The best shape of cluster for the spinless t–V model on a two-dimensional net with hexagons and two sites per cell at n = 1/2

Spinless fermions move on an infinite two-dimensional lattice with sites A and B in each cell. Each cell's bonds, with the far end's cell offset in brackets, are of two types:
  α: A–B, B–A(1,0)
  β: A–A(1,1)
Coordination numbers are 4 for A, and 2 for B.

  H = Σ_bonds [−t T_ij + V q_i q_j],

with T_ij = c†_i c_j + h.c. and q_i = n_i − ½. Here t = 1 and V = −1. There are n = 1/2 fermions per site, or 1 per cell, and e is the ground-state energy per site.

Which of these clusters of six sites gives the highest lower bound on e? Sites are named by position, so B10 is site B of cell (1,0).
  (a) A00 B00 A11 A22 A33 A44
  (b) A00 B00 A11 A22 A33 B33
  (c) A00 B00 A11 B11 A22 A33
  (d) A00 B00 A11 B12 A22 B22
  (e) A00 B00 A10 B10 A11 A21
  (f) A00 B00 B01 A11 B11 A22
  (g) A00 B00 B01 A11 B11 A21
  (h) B00 A10 B10 B11 A21 B21
  (i) A00 B00 A10 A11 B11 A21

Bounds are rounded outwards (lower ones down, upper ones up), and a tiny safety margin can shift even round values. Gaps come from the printed numbers.

Averaging a ground state over the lattice's symmetries keeps its energy and gives equivalent terms equal means. So if a cluster operator h has the same total coefficient, for each type of term, as one cell of H, then 2e = ⟨h⟩, which is at least the lowest level λ of h over all sectors of particle number. Particle–hole symmetry makes a chemical potential unnecessary. A cluster's means refer to the lowest state of h, or to a mixture if there are several. A cell has two α bonds and one β bond, so with the sites numbered as listed, equal weights are:
cluster | bonds | shape | weight of a bond (α, β) | of a site (A, B)
(a) | α 12, β 13 34 45 56 | path | 2, 1/4 | 1/5, 1
(b) | α 12 56, β 13 34 45 | path | 1, 1/3 | 1/4, 1/2
(c) | α 12 34, β 13 35 56 | tree | 1, 1/3 | 1/4, 1/2
(d) | α 12 45 56, β 13 35 | tree | 2/3, 1/2 | 1/3, 1/3
(e) | α 12 23 34, β 15 36 | tree | 2/3, 1/2 | 1/4, 1/2
(f) | α 12 34 45, β 14 46 | tree | 2/3, 1/2 | 1/3, 1/3
(g) | α 12 34 45 56, β 14 | tree | 1/2, 1 | 1/3, 1/3
(h) | α 12 23 45 56, β 25 | tree | 1/2, 1 | 1/2, 1/4
(i) | α 12 23 45 56, β 14 36 | 6-ring | 1/2, 1/2 | 1/4, 1/2

Upper bounds come from trial states. Uncorrelated sites, filled at random, have energy 0. A Hartree–Fock state with about equal densities on equivalent sites gives e ≤ −0.6496. Separate strips holding 11/12 of the bonds, in matrix-product states of bond dimension 50, give e ≤ −0.6388. A gap is the distance from a lower bound to −0.6496, relative to the energy 0.6496 gained over the uncorrelated sites.

N lists the particle numbers in one optimal mixture, with uncertified probabilities.
cluster | equal weights | optimized weights | gap | N | seconds
(a) | −0.9906 | −0.9099 | 40% | 1 (0.03), 2 (0.09), 3 (0.76), 4 (0.09), 5 (0.03) | 0.1
(b) | −0.9433 | −0.9092 | 40% | 2 (0.116), 3 (0.767), 4 (0.117) | <0.1
(c) | −0.9320 | −0.8478 | 31% | 1 (0.021), 2 (0.233), 3 (0.492), 4 (0.233), 5 (0.021) | 0.1
(d) | −0.8103 | −0.7658 | 18% | 1 (0.07), 2 (0.42), 3 (0.02), 4 (0.42), 5 (0.07) | <0.1
(e) | −0.7980 | −0.7651 | 18% | 1 (0.06), 2 (0.44), 4 (0.44), 5 (0.06) | 0.1
(f) | −0.7726 | −0.7125 | 9.7% | 1 (0.18), 2 (0.32), 4 (0.32), 5 (0.18) | <0.1
(g) | −0.8375 | −0.7632 | 17% | 1 (0.146), 3 (0.707), 5 (0.147) | <0.1
(h) | −0.7580 | −0.7580 | 17% | 2 (0.50), 4 (0.50) | <0.1
(i) | −0.8524 | −0.8524 | 31% | 3 | <0.1

Cluster (f) is best after optimization, while with equal weights (h) is best. More bonds do not settle it: (i) has 6, against 5 in (f). Reweighting helps (c) most, by 0.0842.

The weights of (a) round to
  h = −2 T_12 − 0.99 T_13 − 0.01 T_34 − 2 q_1 q_2 − 0.97 q_1 q_3 − 0.03 q_3 q_4.
With 0, 1, 2, … fermions the lowest levels are about −0.75, −1.821, −1.821, −1.821, −1.821, −1.821, −0.75. The proved minimum gives e ≥ −1.8208/2 = −0.9104. A separate certificate, not shown, has less rounded coefficients, and its own minimum over all particle numbers gives −0.9099.

For (f), h is the sum over rows of the coefficient times the average of the operators.
operators | equal share | mean at equal shares (uncertified) | optimized coefficient, rounded
T_ij on α bonds, total −2:
  T_12 | 1/3 | 0.93 | −0.23
  T_34, T_45 | 2/3 | 0.55 | −1.77
T_ij on β bonds, total −1:
  T_14 | 1/2 | 0.34 | −0.6
  T_46 | 1/2 | 0.46 | −0.4
q_i q_j on α bonds, total −2:
  q_1 q_2 | 1/3 | −0.22 | −0.42
  q_3 q_4, q_4 q_5 | 2/3 | −0.04 | −1.58
q_i q_j on β bonds, total −1:
  q_1 q_4 | 1/2 | −0.01 | −0.87
  q_4 q_6 | 1/2 | −0.01 | −0.13
The levels are about −0.75, −1.425, −1.425, −1.407, −1.425, −1.425, −0.75. The proved minimum gives e ≥ −1.4253/2 ≥ −0.7127. A separate certificate with less rounded coefficients gives −0.7125. Equal weights let ⟨T_12⟩ exceed ⟨T_34⟩ by 0.38, and the optimum brings both to about 0.57.

The gap 0.0629 of (f) splits among the terms of H by the difference of their uncertified means:
term | coefficient per site | mean in the bound | in the best trial state | part of the gap
T_ij on α bonds | −1 | 0.574 | 0.559 | 0.015
T_ij on β bonds | −0.5 | 0.364 | 0.372 | −0.004
q_i q_j on α bonds | −1 | −0.049 | −0.078 | 0.029
q_i q_j on β bonds | −0.5 | 0.011 | −0.035 | 0.023

Two shapes can share H, each adding its own λ. Pairing (f) with (a), (b), (c), (d), (e), (g), (h) or (i) gains nothing at this precision.

Result: −0.7125 ≤ e ≤ −0.6496, a gap of 9.7%. The lower bound comes from the separate certificate for cluster (f).

With V set to zero, the optimized bounds become (a) −1.1181, (b) −1.1181, (c) −1.0607, (d) −0.8661, (e) −0.8661, (f) −0.7906, (g) −0.8661, (h) −0.8661 and (i) −1.0001, so the lead is unchanged.